Quantum Max Cut on a 3-regular graph with 14 vertices and 21 edges

On 14 qubits, hᵢⱼ = (1 − SWAPᵢⱼ)/2 projects on a singlet. Bound the top eigenvalue λ of Σ hᵢⱼ over the 21 edges 1–2, 1–4, 1–10, 2–3, 2–7, 3–4, 3–13, 4–5, 5–6, 5–8, 6–7, 6–9, 7–8, 8–9, 9–10, 10–11, 11–12, 11–14, 12–13, 12–14, 13–14.

Bounds are rounded outwards (lower ones down, upper ones up). Percentages come from the printed bounds, and the share of λ that the matching achieves is rounded down.

Any state's score bounds λ from below. A maximum cut, {1,3,5,7,9,12,14} | {2,4,6,8,10,11,13}, misses 10–11, 12–14, and scores 19/2 as a product state. Singlets on the matching 1–10, 2–7, 3–4, 5–8, 6–9, 11–14, 12–13 leave 1/4 on the other edges, and score 7 + 14/4 = 10.5.

From above, a star of d edges has Σh ≤ (d+1)/2, so the positive parts of 2⟨h⟩ − 1 form a fractional matching. Its dual, yᵢ + yⱼ ≥ 1 with y = 1/2 on every vertex, gives λ ≤ (21 + 7)/2 = 14.

Squares of Hermitian operators are nonnegative, and expand by h² = h and {hᵢⱼ, hᵢₖ} = (hᵢⱼ + hᵢₖ − hⱼₖ)/2. Images are under the 8 symmetries generated by (6 8), (12 14) and (2 4)(5 7).
  (2 − (h₁,₂ + h₂,₃ + h₂,₇))² = 4 − 2(h₁,₂ + h₂,₃ + h₂,₇) − 0.5(h₁,₃ + h₁,₇ + h₃,₇), weight 3, 2 images
  (2 − (h₅,₆ + h₆,₇ + h₆,₉))² = 4 − 2(h₅,₆ + h₆,₇ + h₆,₉) − 0.5(h₅,₇ + h₅,₉ + h₇,₉), weight 3, 2 images
  (2 − (h₁,₁₀ + h₉,₁₀ + h₁₀,₁₁))² = 4 − 2(h₁,₁₀ + h₉,₁₀ + h₁₀,₁₁) − 0.5(h₁,₉ + h₁,₁₁ + h₉,₁₁), weight 3
  (2 − (h₃,₁₃ + h₁₂,₁₃ + h₁₃,₁₄))² = 4 − 2(h₃,₁₃ + h₁₂,₁₃ + h₁₃,₁₄) − 0.5(h₃,₁₂ + h₃,₁₄ + h₁₂,₁₄), weight 3
  (3 − 2(h₁₁,₁₂ + h₁₁,₁₄ + h₁₂,₁₄))² = 9 − 6(h₁₁,₁₂ + h₁₁,₁₄ + h₁₂,₁₄), weight 1
The weighted sum is ≥ 0, with constant 2×3×4 + 2×3×4 + 3×4 + 3×4 + 9 = 81. Dropping non-edges, each coefficient of −h should reach 6:
  1–2, 1–4: 3×2 = 6
  1–10: 3×2 = 6
  2–3, 3–4: 3×2 = 6
  2–7, 4–5: 3×2 = 6
  3–13: 3×2 = 6
  5–6, 5–8, 6–7, 7–8: 3×2 = 6
  6–9, 8–9: 3×2 = 6
  9–10: 3×2 = 6
  10–11: 3×2 = 6
  11–12, 11–14: 6
  12–13, 13–14: 3×2 = 6
  12–14: 3×0.5 + 6 = 7.5
So λ ≤ 81/6 = 13.5.

Diagonalization certifies 12.7260 ≤ λ ≤ 12.7261. Measured from the lower end, the stars are 10% off and these squares 6.1%. At level k of a hierarchy, a semidefinite program finds the best sum of squares of degree-k polynomials in Paulis or swaps:
  Pauli level 1 (50 moments): λ ≤ 18.6862, 47% off
  swap level 1 (1085 moments, 0.6 s): λ ≤ 12.9573, 1.8% off
  Pauli level 2 (1085 moments, 0.9 s): λ ≤ 12.7815, 0.44% off

Uncertified ⟨h⟩ at swap level 1 (in brackets, the top eigenstate), for one edge of each symmetry class: 0.63 (0.62) on 1–2, 0.66 (0.66) on 1–10, 0.67 (0.70) on 2–3, 0.63 (0.57) on 2–7, 0.54 (0.40) on 3–13, 0.65 (0.66) on 5–6, 0.64 (0.62) on 6–9, 0.67 (0.68) on 9–10, 0.54 (0.41) on 10–11, 0.66 (0.73) on 11–12, 0.67 (0.73) on 12–13, 0.14 (0.00) on 12–14. The relaxation puts 17.551 on the 55 pairs within {1…10,13}, where a total spin ≥ 1/2 allows (11 − 1)(11 + 3)/8 = 17.5. That constraint alone gives 12.9520, closing 2% of the gap.

By the printed squares alone, the matching achieves 10.5/13.5 ≥ 77.7% of λ.